Sturmian bounds for H₁₁¹⁰⁺ as a centred pentagonal antiprism

Nucleus 1 (charge 1) is at (0,0,0); nuclei 2–6 (charge 1) are at height z = 2.4, 3.4 from the z axis, at azimuths 0°, 72°, …, 288°; nuclei 7–11 (charge 1) are at height z = −2.4, 3.4 from the z axis, at azimuths 36°, 108°, …, 324°. They are held fixed. An electron in ℝ³, at distances r₁, …, r₁₁ from them, has H = −½Δ − 1/r₁ − … − 1/r₁₁ in atomic units. We enclose its ground energy E.

Bounds are rounded outwards (lower ones down, upper ones up), and the ratios Mv/v up for E's lower bound and down for its upper one. Gaps and percentages of −E come from the printed bounds.

The point group D₅d makes the sites within {2–11} equivalent. The table gives the distances Rᵢⱼ, the potential of the other charges Zⱼ, and ⟨H⟩ (rounded up) in each nucleus's own 1s orbital. Distances, overlaps and matrices are shown rounded, but used unrounded.
site | to 1 | to 2–11 | Σ Zⱼ/Rᵢⱼ | 1s energy
1 | – | 4.16 (×10) | 2.40 | −2.89
2 | 4.16 | 3.997 (×2), 5.24 (×2), 6.47 (×2), 7.30 (×2), 8.32 | 1.83 | −2.32
Site 1 gives E ≤ −2.89, and merging all 11 units of charge gives E ≥ −60.5.

In the inner product of −½Δ + k²/2, k/rᵢ = Σₙ Pᵢₙ/n, where Pᵢₙ projects on the n² Sturmians of shell n about site i (hydrogen orbitals, all with exponent k). So H ≥ −k²/2 exactly when K = Σ ZᵢPᵢₙ/n is at most k (Birman–Schwinger). Past shell N, replacing 1/n by 1/(N+1) raises K and gives a lower bound on E, while replacing it by 0 gives an upper bound. As Σₙ Pᵢₙ = 1, either leaves a finite matrix.

For N = 1, K ≤ 5.5 + ½Σ ZᵢPᵢ₁, and that sum's nonzero eigenvalues are those of Mᵢⱼ = S(Rᵢⱼ)Zⱼ, with the overlap S(R) = (1+kR)e^(−kR). For a positive v, the top one lies between the least and greatest (Mv)ᵢ/vᵢ (Collatz–Wielandt). At k = 6.1, S(3.997) = 6.5×10⁻¹⁰ and the rest are under 0.0005. With v = 1 the greatest ratio is 1.001. So K ≤ 5.5 + 1.001/2 ≤ 6.1, and E ≥ −18.605.
For the upper bound, K ≥ Σ ZᵢPᵢ₁. At k = 1.2, S(3.997) = 0.048, S(4.16) = 0.041, S(5.24) = 0.014, S(6.47) = 0.0037, S(7.30) = 0.0015 and S(8.32) = 0.00050. Here are M, with its columns summed over equivalent sites, and a v:
M | 1 | 2–11 | v | Mv/v
1 | 1 | 0.406 | 2 | 1.203
2 | 0.041 | 1.134 | 1 | 1.215
So K reaches 1.203 ≥ 1.2, and E ≤ −0.72.

More shells, with k tuned, give these bounds in interval arithmetic. Only functions invariant under D₅d are needed, as the ground state is positive.
N | functions | tail 11/(N+1) | lower | upper | gap/(−E) | time
1 | 2 | 11/2 | −18.1 | −0.7 | 600% | 10 ms
2 | 6 | 11/3 | −9.39 | −0.97 | 290% | 10 ms
3 | 14 | 11/4 | −6.13 | −1.35 | 165% | 10 ms
4 | 26 | 11/5 | −4.51 | −1.73 | 96% | 10 ms
6 | 68 | 11/7 | −3.13 | −2.46 | 23% | 20 ms
8 | 142 | 11/9 | −2.95 | −2.84 | 3.8% | 50 ms
12 | 420 | 11/13 | −2.914 | −2.891 | 0.79% | 0.2 s
16 | 930 | 11/17 | −2.9082 | −2.8993 | 0.31% | 1.7 s
20 | 1742 | 11/21 | −2.9064 | −2.9017 | 0.16% | 10 s
From N = 12 to 20 the gap falls like N^−3.1. The upper bound passes site 1's −2.89 by N = 12. An uncertified Ritz calculation in 473 Gaussians gives −2.9045.

A cut only misprices the weight beyond it. Here, uncertified, are the N = 20 trial state's weights ⟨Pᵢₙ⟩ in percent, the Gaussians' ⟨1/rᵢ⟩ = −∂E/∂Zᵢ, and the same derivative of the N = 2 lower bound.
site | n=1 | 2 | 3 | 4 | 5 | 6 | 7 | 8 | n>8 | ⟨1/rᵢ⟩ | at N=2
1 | 47.1 | 34.2 | 12.9 | 4.0 | 1.2 | 0.3 | 0.1 | 0.1 | 0.1 | 0.994 | 2.12
2 | 0.2 | 0.5 | 2.3 | 7.9 | 19.1 | 28.8 | 24.3 | 10.1 | 6.8 | 0.241 | 1.67
So ⟨−½Δ⟩ ≈ −2.904 + 0.994 + 10×0.241 ≈ 0.50. Cutting only some sites from 12 shells to 2 drops the lower bound from −2.914 to −9.389 for {2–11} (223% of −E) and −2.928 for {1} (0.48%).

Taking one nucleus away, with the others fixed, releases its repulsion less the rise in E:
removed | N | new E | repulsion lost | net energy released
1 | 16 | [−2.3032, −2.2942] | [2.4028, 2.4029] | [1.790, 1.805]
2 | 8 | [−2.710, −2.626] | [1.8256, 1.8257] | [1.545, 1.634]
Losing nucleus 1 provably releases most among these.